NH₂⁸⁺ as a scalene triangle: a two-sided bound from Temple's inequality, with the next level bounded by Sturmians

An electron moves around these fixed nuclei, with positions (x, y, z) in bohr:
  1: charge 7 at (0, 0, 0)
  2: charge 1 at (0.11, −0.06, 0)
  3: charge 1 at (0.14, 0.03, 0)
E is the ground-state energy. In atomic units, without the constant repulsion between the nuclei, H = −∇²/2 + V, where V is the sum over the nuclei of −(charge)/(distance from the nucleus). Write Δ for ∇².
A variational calculation with many Gaussians gives E ≈ −35.759 (computed). It guides the search, but the proof does not rely on it. The task is to bound E from both sides, without a basis set. Proved bounds are rounded outwards at each step, and the window comes from the printed bounds.

Let E₁ be the next level among states that are even in z, as the lowest one is. On these states (H − E)(H − E₁) ≥ 0, as no level lies between. For a trial state with mean ⟨H⟩ < E₁ and variance σ² = ⟨H²⟩ − ⟨H⟩², that gives
  ⟨H⟩ − σ²/(E₁ − ⟨H⟩) ≤ E ≤ ⟨H⟩ (Temple's inequality).
E₁ may be replaced by a proved lower bound that is still above ⟨H⟩, but not by a variational estimate, which is too high. So first bound E₁ from below.

Let T = (k² − ∇²)/2. By the Birman–Schwinger principle, H has as many levels below −k²/2 as −kT⁻¹V has eigenvalues above k. For one nucleus of charge Z, that operator's eigenvalues are Z/n, and its eigenfunctions are the Sturmians of shell n, which are hydrogen-like orbitals that all have the exponent k. Keep the shells n ≤ N on each nucleus, and raise its other eigenvalues to Z/(N + 1). In the inner product ⟨f|T|g⟩, that gives
  −kT⁻¹V ≤ C + F,
where the number C is the sum of Z/(N + 1) over the nuclei, and F is the sum of Z(1/n − 1/(N + 1)) times the projection on each shell that is kept. F has finite rank, so its eigenvalues are those of a small matrix of the Sturmians' overlaps. These are polynomials times exponentials, such as (1 + kR) exp(−kR) for two 1s Sturmians a distance R apart. If C plus F's second largest eigenvalue on these states is at most k, then E₁ ≥ −k²/2. Each step tries one more shell on each group of nuclei, up to N = 3, and keeps the best if it gains enough. Here are the smallest such k, rounded up, as shells are added, where N is listed for the groups of nuclei {1}, {2} and {3}:
  N | size of the matrix | C | k | F's two largest eigenvalues | −k²/2, rounded down
  1, 1, 1 | 3 | 4.500 | 4.68 | 4.293, 0.171 | −11.0
One more step, not shown, raises the bound by less than 5% of its distance from the computed E, so it is not kept. At k = 4.68, the condition was verified in interval arithmetic, which proves E₁ ≥ −11.

Terms that are alike share a coefficient, and are written as sums:
  Σ is over all the nuclei
  Σ_A is over nucleus 1
  Σ_C is over nucleus 3
  Σ_K is over the pair (2, 3), 0.095 apart
  Σ_L is over the pair (1, 2), 0.13 apart
  Σ_M is over the pair (1, 3), 0.14 apart
Inside a sum, a is the electron's distance from the first nucleus and b from the second. So |∇a| = 1 and Δa = 2/a, and c = ∇a·∇b is the cosine of the angle between the directions to the two nuclei. Also r² = x² + y² + z².

Now take ψ = P, with P a combination of Slater-like functions, so that Hψ = VP − ΔP/2. The variance is the mean square of Hψ/ψ − ⟨H⟩, the deviation of the local energy. The tables of regions show where that is large, but do not steer the search. Each round scans a fixed list of functions, with exponents and constants sized from the variational calculation, skipping any that are nearly combinations of those in use. Of the candidates that do not raise ⟨H⟩ too far, it keeps the one that gives the least σ². The others shown are sampled afterwards, favouring a low σ² or ⟨H⟩ but leaving out near-ties with the one kept. These rounds are only computed, and the last state is then treated rigorously.

Using the computed E, draw an exponent at random near 0.9√(−2E), and round it. Start with equal orbitals on all the nuclei, P = Σ(exp(−7.4a)).
Then ⟨H⟩ ≈ −31.9 and σ² ≈ 580. Temple's correction is about 580/21 ≈ 28.

Round 1. The variance comes from these regions:
  region | probability | share of σ² | mean deviation there
  within 0.03 of nucleus 1 | under 0.5% | 20% | −140
  within 0.03 of nucleus 2 | 1% | 18% | 110
  within 0.03 of nucleus 3 | 1% | 20% | 120
  in between | 85% | 42% | −1
  over 0.3 from every nucleus | 13% | under 0.5% | 1.3
Some of the candidates have these Laplacians:
  f = Σ_K(exp(−5a − 5b)), Δf = Σ_K((−10/a − 10/b + 50 + 50c) exp(−5a − 5b)).
  f = Σ_L(exp(−7.4a)/(0.5 + b)), Δf = Σ_L((−14.8/(a(0.5 + b)) + 54.76/(0.5 + b) − 2/(b(0.5 + b)²) + 14.8c/(0.5 + b)² + 2/(0.5 + b)³) exp(−7.4a)).
  f = Σ_K(exp(−7.4a)/(0.5 + b)), Δf = Σ_K((−14.8/(a(0.5 + b)) + 54.76/(0.5 + b) − 2/(b(0.5 + b)²) + 14.8c/(0.5 + b)² + 2/(0.5 + b)³) exp(−7.4a)).
  f = Σ_A(a exp(−20a)), Δf = Σ_A((2/a − 80 + 400a) exp(−20a)).
  f = Σ_M(exp(−10a − 10b)), Δf = Σ_M((−20/a − 20/b + 200 + 200c) exp(−10a − 10b)).
  f = Σ_K((a − b) exp(−7.4a)), Δf = Σ_K((2/a − 14.8(a − b)/a − 2/b + 14.8(c − 1) + 54.76(a − b)) exp(−7.4a)).
With the coefficients that minimize σ² for each of the 90 candidates, the results include:
  function | its coefficient | ⟨H⟩ | σ²
  Σ_K(exp(−5a − 5b)) | −1.7 | −33.28 | 188
  Σ_L(exp(−7.4a)/(0.5 + b)) | 10 | −35.59 | 44.5
  Σ_K(exp(−7.4a)/(0.5 + b)) | −0.52 | −32.96 | 380
  Σ_A(a exp(−20a)) | −3.5 | −31.62 | 563
  Σ_M(exp(−10a − 10b)) | no gain (meaning under about 1%)
  Σ_K((a − b) exp(−7.4a)) | 1.4 | −31.84 | 560
Keep Σ_L(exp(−7.4a)/(0.5 + b)). Rounded, P = Σ(exp(−7.4a)) + 10 Σ_L(exp(−7.4a)/(0.5 + b)).
Then ⟨H⟩ ≈ −35.6 and σ² ≈ 44. Temple's correction is about 44/25 ≈ 1.8.

Round 2. The variance comes from these regions:
  region | probability | share of σ² | mean deviation there
  within 0.03 of nucleus 1 | 1% | 2% | 7
  within 0.03 of nucleus 2 | under 0.5% | 49% | 60
  over 0.3 from every nucleus | 9% | under 0.5% | −0.5
  elsewhere | 90% | 49% | −0.3
Some of the candidates have these Laplacians:
  f = Σ_M((a² − b²) exp(−20a)), Δf = Σ_M((−120a + 40b²/a + 400a² − 400b² + 80bc) exp(−20a)).
  f = Σ_L(exp(−7.4a − 3.7b)), Δf = Σ_L((−14.8/a − 7.4/b + 13.69(5 + 4c)) exp(−7.4a − 3.7b)).
  f = Σ_L(exp(−10a − 10b)), Δf = Σ_L((−20/a − 20/b + 200 + 200c) exp(−10a − 10b)).
  f = Σ_L(exp(−7.4b)/(0.2 + a)), Δf = Σ_L((−14.8/(b(0.2 + a)) + 54.76/(0.2 + a) − 2/(a(0.2 + a)²) + 14.8c/(0.2 + a)² + 2/(0.2 + a)³) exp(−7.4b)).
  f = Σ_M(ab exp(−3.7a − 3.7b)), Δf = Σ_M((2a/b + 2b/a − 7.4a(2 + c) − 7.4b(2 + c) + 2c + 27.38ab(1 + c)) exp(−3.7a − 3.7b)).
With the coefficients that minimize σ² for each of the 89 candidates, the results include:
  function | its coefficient | ⟨H⟩ | σ²
  Σ_M((a² − b²) exp(−20a)) | no gain
  Σ_L(exp(−7.4a − 3.7b)) | −13 | −35.702 | 4.74
  Σ_L(exp(−10a − 10b)) | −6.1 | −35.728 | 3.46
  Σ_L(exp(−7.4b)/(0.2 + a)) | −0.52 | −35.732 | 6.57
  Σ_M(ab exp(−3.7a − 3.7b)) | 16 | −35.561 | 41.3
Keep Σ_L(exp(−10a − 10b)). Rounded, P = Σ(exp(−7.4a)) + 12 Σ_L(exp(−7.4a)/(0.5 + b)) − 6 Σ_L(exp(−10a − 10b)).
Then ⟨H⟩ ≈ −35.73 and σ² ≈ 3.5. Temple's correction is about 3.5/25 ≈ 0.14.

Round 3. The variance comes from these regions:
  region | probability | share of σ² | mean deviation there
  within 0.03 of nucleus 1 | 1% | 7% | −2.9
  within 0.03 of nucleus 2 | under 0.5% | 4% | 2
  within 0.03 of nucleus 3 | under 0.5% | 5% | −7
  in between | 89% | 83% | 0.1
  over 0.3 from every nucleus | 10% | 1% | −0.2
Some of the candidates have these Laplacians:
  f = Σ_M(exp(−7.4a)/(0.2 + b)), Δf = Σ_M((−14.8/(a(0.2 + b)) + 54.76/(0.2 + b) − 2/(b(0.2 + b)²) + 14.8c/(0.2 + b)² + 2/(0.2 + b)³) exp(−7.4a)).
  f = y exp(−7.4√(0.03 + r²))/(0.03 + r²), Δf = (−37y/((0.03 + r²)√(0.03 + r²)) − 10y/(0.03 + r²)² + 54.76r²y/(0.03 + r²)² + 37r²y/((0.03 + r²)²√(0.03 + r²)) + 8r²y/(0.03 + r²)³) exp(−7.4√(0.03 + r²)).
  f = Σ_L(ab exp(−10a − 10b)), Δf = Σ_L((2a/b + 2b/a − 20a(2 + c) − 20b(2 + c) + 2c + 200ab(1 + c)) exp(−10a − 10b)).
  f = Σ_K(exp(−7.4b)/(0.2 + a)), Δf = Σ_K((−14.8/(b(0.2 + a)) + 54.76/(0.2 + a) − 2/(a(0.2 + a)²) + 14.8c/(0.2 + a)² + 2/(0.2 + a)³) exp(−7.4b)).
  f = Σ_M(exp(−5.92a − 1.48b)), Δf = Σ_M((−11.84/a − 2.96/b + 2.1904(17 + 8c)) exp(−5.92a − 1.48b)).
With the coefficients that minimize σ² for each of the 88 candidates, the results include:
  function | its coefficient | ⟨H⟩ | σ²
  Σ_M(exp(−7.4a)/(0.2 + b)) | 0.38 | −35.732 | 2.48
  y exp(−7.4√(0.03 + r²))/(0.03 + r²) | 0.45 | −35.749 | 2.06
  Σ_L(ab exp(−10a − 10b)) | −59 | −35.733 | 3.14
  Σ_K(exp(−7.4b)/(0.2 + a)) | 0.20 | −35.728 | 3.04
  Σ_M(exp(−5.92a − 1.48b)) | 6.4 | −35.745 | 2.16
  Σ_L(exp(−7.4b)/(0.2 + a)) | −0.30 | −35.741 | 1.92
Keep Σ_L(exp(−7.4b)/(0.2 + a)). Rounded, P = Σ(exp(−7.4a)) + 9 Σ_L(exp(−7.4a)/(0.5 + b)) − 3 Σ_L(exp(−10a − 10b)) − 0.3 Σ_L(exp(−7.4b)/(0.2 + a)).
Then ⟨H⟩ ≈ −35.741 and σ² ≈ 1.9. Temple's correction is about 1.9/25 ≈ 0.076.

Round 4. The variance comes from these regions:
  region | probability | share of σ² | mean deviation there
  within 0.03 of nucleus 1 | 1% | 2% | 1.2
  within 0.03 of nucleus 2 | under 0.5% | 4% | −2.0
  within 0.03 of nucleus 3 | under 0.5% | 5% | 2
  in between | 89% | 86% | within ±0.05
  over 0.3 from every nucleus | 10% | 3% | 0.2
Some of the candidates have these Laplacians:
  f = x exp(−7.4√(0.1 + r²))/(0.1 + r²), Δf = (−37x/((0.1 + r²)√(0.1 + r²)) − 10x/(0.1 + r²)² + 54.76r²x/(0.1 + r²)² + 37r²x/((0.1 + r²)²√(0.1 + r²)) + 8r²x/(0.1 + r²)³) exp(−7.4√(0.1 + r²)).
  f = Σ_M(exp(−7.4b)/(0.2 + a)), Δf = Σ_M((−14.8/(b(0.2 + a)) + 54.76/(0.2 + a) − 2/(a(0.2 + a)²) + 14.8c/(0.2 + a)² + 2/(0.2 + a)³) exp(−7.4b)).
  f = Σ_M(ab exp(−5a − 5b)), Δf = Σ_M((2a/b + 2b/a − 10a(2 + c) − 10b(2 + c) + 2c + 50ab(1 + c)) exp(−5a − 5b)).
  f = Σ_C(exp(−10a)), Δf = Σ_C((100 − 20/a) exp(−10a)).
With the coefficients that minimize σ² for each of the 86 candidates, the results include:
  function | its coefficient | ⟨H⟩ | σ²
  Σ_M(exp(−5.92a − 1.48b)) | 2.7 | −35.747 | 1.36
  x exp(−7.4√(0.1 + r²))/(0.1 + r²) | −0.50 | −35.743 | 1.84
  y exp(−7.4√(0.03 + r²))/(0.03 + r²) | 0.29 | −35.752 | 0.937
  Σ_M(exp(−7.4b)/(0.2 + a)) | −0.032 | −35.741 | 1.89
  Σ_M(ab exp(−5a − 5b)) | 6.1 | −35.740 | 1.78
  Σ_C(exp(−10a)) | −0.23 | −35.739 | 1.67
Keep y exp(−7.4√(0.03 + r²))/(0.03 + r²). Rounded, P = Σ(exp(−7.4a)) + 9.2 Σ_L(exp(−7.4a)/(0.5 + b)) − 3.2 Σ_L(exp(−10a − 10b)) − 0.27 Σ_L(exp(−7.4b)/(0.2 + a)) + 0.3y exp(−7.4√(0.03 + r²))/(0.03 + r²).
Then ⟨H⟩ ≈ −35.752 and σ² ≈ 0.94. Temple's correction is about 0.94/25 ≈ 0.038.

Round 5. The variance comes from these regions:
  region | probability | share of σ² | mean deviation there
  within 0.03 of nucleus 1 | 1% | 4% | 0.7
  within 0.03 of nucleus 2 | under 0.5% | 5% | −1.1
  within 0.03 of nucleus 3 | under 0.5% | 7% | 1.5
  in between | 89% | 78% | within ±0.05
  over 0.3 from every nucleus | 10% | 6% | 0.2
Some of the candidates have these Laplacians:
  f = exp(−10√(0.1 + r²)), Δf = (100r²/(0.1 + r²) + 10r²/((0.1 + r²)√(0.1 + r²)) − 30/√(0.1 + r²)) exp(−10√(0.1 + r²)).
  f = x² exp(−7.4√(0.1 + r²))/(0.1 + r²), Δf = (2/(0.1 + r²) − 51.8x²/((0.1 + r²)√(0.1 + r²)) − 14x²/(0.1 + r²)² + 54.76r²x²/(0.1 + r²)² + 37r²x²/((0.1 + r²)²√(0.1 + r²)) + 8r²x²/(0.1 + r²)³) exp(−7.4√(0.1 + r²)).
  f = Σ_M((b − a) exp(−7.4b)), Δf = Σ_M((−2/a + 2/b − 14.8(b − a)/b + 14.8(c − 1) + 54.76(b − a)) exp(−7.4b)).
  f = Σ_C(a exp(−10a)), Δf = Σ_C((2/a − 40 + 100a) exp(−10a)).
With the coefficients that minimize σ² for each of the 85 candidates, the results include:
  function | its coefficient | ⟨H⟩ | σ²
  exp(−10√(0.1 + r²)) | 4.4 | −35.755 | 0.713
  x² exp(−7.4√(0.1 + r²))/(0.1 + r²) | no gain
  Σ_M((b − a) exp(−7.4b)) | 1.3 | −35.751 | 0.629
  Σ_C(a exp(−10a)) | 0.79 | −35.751 | 0.879
  Σ_L(exp(−7.4a − 3.7b)) | −2.1 | −35.754 | 0.713
Keep Σ_M((b − a) exp(−7.4b)). Rounded, P = Σ(exp(−7.4a)) + 6.3 Σ_L(exp(−7.4a)/(0.5 + b)) − 1.6 Σ_L(exp(−10a − 10b)) − 0.36 Σ_L(exp(−7.4b)/(0.2 + a)) + 0.16y exp(−7.4√(0.03 + r²))/(0.03 + r²) + 1.3 Σ_M((b − a) exp(−7.4b)).
Then ⟨H⟩ ≈ −35.752 and σ² ≈ 0.64. Temple's correction is about 0.64/25 ≈ 0.026.
One more round finds a smaller σ², but it is below the search's preset floor on σ², so that state is not kept, and the search stops.

For the last state kept, integration with interval arithmetic on boxes, with separate bounds at the nuclei and far away, gives −35.7537 ≤ ⟨H⟩ ≤ −35.7493 and σ² ≤ 0.648. Temple's correction is at most 0.648/24.7 ≤ 0.0263, which proves −35.7800 ≤ E ≤ −35.7493, a window of 0.031.